C–H stretches of 3-methyl-1,2,5-oxadiazole with 2 quanta

In 3-methyl-1,2,5-oxadiazole (SMILES Cc1cnon1), take 3 C–H bonds that share their C atom, namely those of the CH₃ group, and no other motion. With Δrᵢ a bond's extension and Morse parameters a = (1.91, 1.94, 1.94) Å⁻¹, let xᵢ = aᵢΔrᵢ ∈ ℝ, pᵢ = −i∂/∂xᵢ and yᵢ = 1 − exp(−xᵢ). Masses, angles and B3LYP/def2-SVP force constants, rounded, give in cm⁻¹

H = 66.1p₁² + 68.2(p₂² + p₃²) − 3.33(p₁p₂ + p₁p₃) − 3.19p₂p₃ + 37500y₁² + 35300(y₂² + y₃²) + 230(y₁y₂ + y₁y₃) + 430y₂y₃.

With eigenvalues E₀ ≤ E₁ ≤ … counted by multiplicity, enclose the cluster E₄ to E₉, in which the bonds share 2 quanta. All claims are about this model, not about experiment.

Bounds, including derived ones and the highest Ritz value, are rounded outwards (lower ones down, upper ones up), and the fraction paid for each cross term is rounded up. Percentages come from the printed numbers.

Uncoupled, the Morse levels are 3148.809(v + ½) − 66.1(v + ½)² for bond 1 and 3103.198(v + ½) − 68.2(v + ½)² for bonds 2, 3. In products of those states the cluster's diagonal energies are 10529.3 for |200⟩; 10612.3 for |110⟩, |101⟩; 10425.8 for |020⟩, |002⟩; 10563.1 for |011⟩. Moving one quantum gives elements such as ⟨200|H|110⟩ = −43.2, ⟨110|H|101⟩ = −25.1, ⟨110|H|011⟩ = −31.6 and ⟨020|H|011⟩ = −34.2; for harmonic bonds 1 and 2 with a single quantum it would be −1.665·23.28 + 115/23.28 = −33.8, where 23.28 is the geometric mean of √(37500/66.1) and √(35300/68.2). The eigenvalues of this block are the usual local-mode estimate, and are not bounds.

To count levels, pay for each cross term out of its two squares (2|ab| ≤ a² + b²). That leaves (0.95, 0.951, 0.951) of the pᵢ² terms and (0.992, 0.989, 0.989) of the yᵢ² terms, so H is at least a sum of Morse oscillators with levels 3056.779(v + ½) − 62.795(v + ½)² for bond 1 and 3009.525(v + ½) − 64.8582(v + ½)² for bonds 2, 3. It gives E₄ ≥ 10119.6, which is 268 too low. But it has just 10 states with at most 2 quanta, and the lowest of the others, |003⟩, proves E₁₀ ≥ 12740.

That is 2094 above the highest Ritz value in those 10 products, 10645.87, so Temple's inequality, with that Ritz vector's variance, gives E₉ ≥ 10641.15. For the other levels it would divide by spacings inside the cluster. Lehmann's method needs only the outer gap: if (H − λ)(H − 12740) is negative on a j-dimensional space, then E_(10−j) > λ. The table gives the distance between Lehmann's and Ritz's bounds before rounding, for three levels and for the widest in the cluster, which is also given relative to the cluster's spread of 256.

quanta in the basis | functions | E₀ | E₄ | E₉ | widest | widest/spread | time
≤ 2 | 10 | 0.062 | 7.8 | 4.7 | 7.8 | 3.0% | 40 ms
≤ 4 | 35 | 0.00052 | 1.1 | 0.58 | 1.1 | 0.43% | 60 ms
≤ 6 | 84 | 9.1×10⁻⁶ | 0.014 | 0.0097 | 0.014 | 0.0055% | 200 ms
≤ 8 | 165 | 5.1×10⁻⁷ | 0.00039 | 0.00025 | 0.00040 | 0.00016% | 500 ms

The best enclosures are 4626.46394 ≤ E₀ ≤ 4626.46395 and the following. The last column is the Ritz state's weight on products with all quanta in one bond, uncertified.

level | enclosure | block's eigenvalue | which is | weight
E₄ | [10387.8870, 10387.8875] | 10390.84 | too high | 0.79
E₅ | [10416.1101, 10416.1106] | 10418.43 | too high | 0.96
E₆ | [10494.9680, 10494.9685] | 10497.54 | too high | 0.80
E₇ | [10568.9240, 10568.9244] | 10570.76 | too high | 0.22
E₈ | [10643.5906, 10643.5910] | 10645.18 | too high | 0.19
E₉ | [10644.1792, 10644.1795] | 10645.86 | too high | 0.04

The same calculation encloses the lower clusters. The lowest 3 levels of a cluster span [117.51, 117.52] with 1 quantum and [107.08, 107.09] with 2. So for these C–H bonds the span provably shrinks from 1 to 2 quanta.

Gaps and ratios use the printed bounds unless stated. Intermediate decimals and uncertified values are each rounded from full precision.